Thermal magnetization of the spin-½ Heisenberg antiferromagnet in a field on the comb at T = 10

The infinite comb has sites A and B in each cell (x). The bonds are A–A(1), A–B and their translates, where a bare letter means cell 0. Each site has Pauli matrices σ = (X, Y, Z), and H is the sum of σᵢ·σⱼ over bonds and −4 Zᵢ over sites. Bound ⟨Z₁⟩, where spin 1 is on A, in any equilibrium state at temperature T = 10 that has all of H's symmetries.

Bounds are rounded outwards (lower ones down, upper ones up), unless marked "about". Gaps come from the printed numbers.

In equilibrium no local operator a can lower the free energy, which gives the energy–entropy balance ⟨a†[H,a]⟩/T ≥ ⟨a†a⟩ ln(⟨a†a⟩/⟨aa†⟩). The right side is convex, and so at least its tangent (1 + t)⟨a†a⟩ − c⟨aa†⟩ whenever c ≥ eᵗ.

Number the nearby sites 2 = A(1), 3 = A(−1), 4 = B, 5 = A(2), 6 = B(1). Then [H, X₁] = −2iZ₁Y₂ − 2iZ₁Y₃ + 2iY₁Z₂ + 2iY₁Z₃ − 2iZ₁Y₄ + 2iY₁Z₄ − 8iY₁ and [H, Z₁] = −2iY₁X₂ − 2iY₁X₃ + 2iX₁Y₂ + 2iX₁Y₃ − 2iY₁X₄ + 2iX₁Y₄, and so on. Symmetry, with complex conjugation, reduces the averages needed below to m₁ = ⟨Z₁⟩, m₂ = ⟨X₁X₂⟩, m₃ = ⟨Z₁Z₂⟩, m₄ = ⟨X₁X₄⟩, m₅ = ⟨Z₁Z₄⟩, m₆ = ⟨Z₄⟩, m₇ = ⟨Z₂Z₃⟩ and m₈ = ⟨X₂X₃⟩. Each inequality is scaled to whole numbers.

For a lower bound:
a = X₂ + iY₂ has ⟨a†a⟩ = 2 − 2m₁, ⟨aa†⟩ = 2 + 2m₁ and ⟨a†[H,a]⟩ = −16 + 24m₁ − 8m₂ − 8m₃ − 4m₄ − 4m₅ + 4m₆, and with t = 1/8, c = 17/15 gives −95 + 415m₁ − 48m₂ − 48m₃ − 24m₄ − 24m₅ + 24m₆ ≥ 0.
The positive operator (1 − Z₄)(1 − Z₁) gives 1 − m₁ + m₅ − m₆ ≥ 0.
The positive operator (1 + Z₂Z₃)(1 + Z₁Z₃) gives 1 + 2m₃ + m₇ ≥ 0.
The positive operator (1 − X₂X₃)(1 − Y₂Y₃) gives 1 − m₇ − 2m₈ ≥ 0.
The positive operator (1 + X₂X₃)(1 + X₁X₃) gives 1 + 2m₂ + m₈ ≥ 0.
Added with weights 1, 22, 11, 11, 22, these make −29 + 393m₁ − 4m₂ − 26m₃ − 24m₄ − 2m₅ + 2m₆ ≥ 0. As no m exceeds 1 in size, m₁ ≥ −29/393, about −0.074.

For an upper bound:
a = X₂ − iY₂ has ⟨a†a⟩ = 2 + 2m₁, ⟨aa†⟩ = 2 − 2m₁ and ⟨a†[H,a]⟩ = 16 + 8m₁ − 8m₂ − 8m₃ − 4m₄ − 4m₅ − 4m₆, and with t = 1, c = 11/4 gives 31 − 87m₁ − 8m₂ − 8m₃ − 4m₄ − 4m₅ − 4m₆ ≥ 0.
The positive operator (1 + X₁X₃)(1 + Y₁Y₃) gives 1 + 2m₂ − m₃ ≥ 0.
The positive operator (1 − Z₃)(1 − Z₁) gives 1 − 2m₁ + m₃ ≥ 0.
Added with weights 1, 4, 11, these make 46 − 109m₁ − m₃ − 4m₄ − 4m₅ − 4m₆ ≥ 0. As no m exceeds 1 in size, m₁ ≤ 59/109, about 0.541.

Imposing this for every a on k connected sites, at 12 equally spaced t up to ±1.1, with stationarity and positive density matrices on k + 1 sites, is a semidefinite program. Gaps are relative to a 14-site cluster's uncertified 0.28.
k | shapes of k sites | unknown averages | m₁ ≥ | m₁ ≤ | gap | time
1 | 2 | 6 | −0.090 | 0.450 | 193% | 0.4 s
2 | 2 | 17 | 0.234 | 0.325 | 33% | 0.3 s
3 | 2 | 79 | 0.257 | 0.308 | 18% | 3 s

At k = 3, the range is [−1.000, 1.000] without the balance inequalities, [0.257, 0.423] with only the negative t, [0.217, 0.309] with only the positive t, and [0.253, 0.309] with four t up to ±0.9. Leaving out stationarity gives [0.251, 0.314]. At other temperatures, with the t spaced to suit, it is [0.090, 0.095] at T = 40, [0.162, 0.177] at T = 20, [0.326, 0.468] at T = 5 and [0.306, 0.609] at T = 5/2.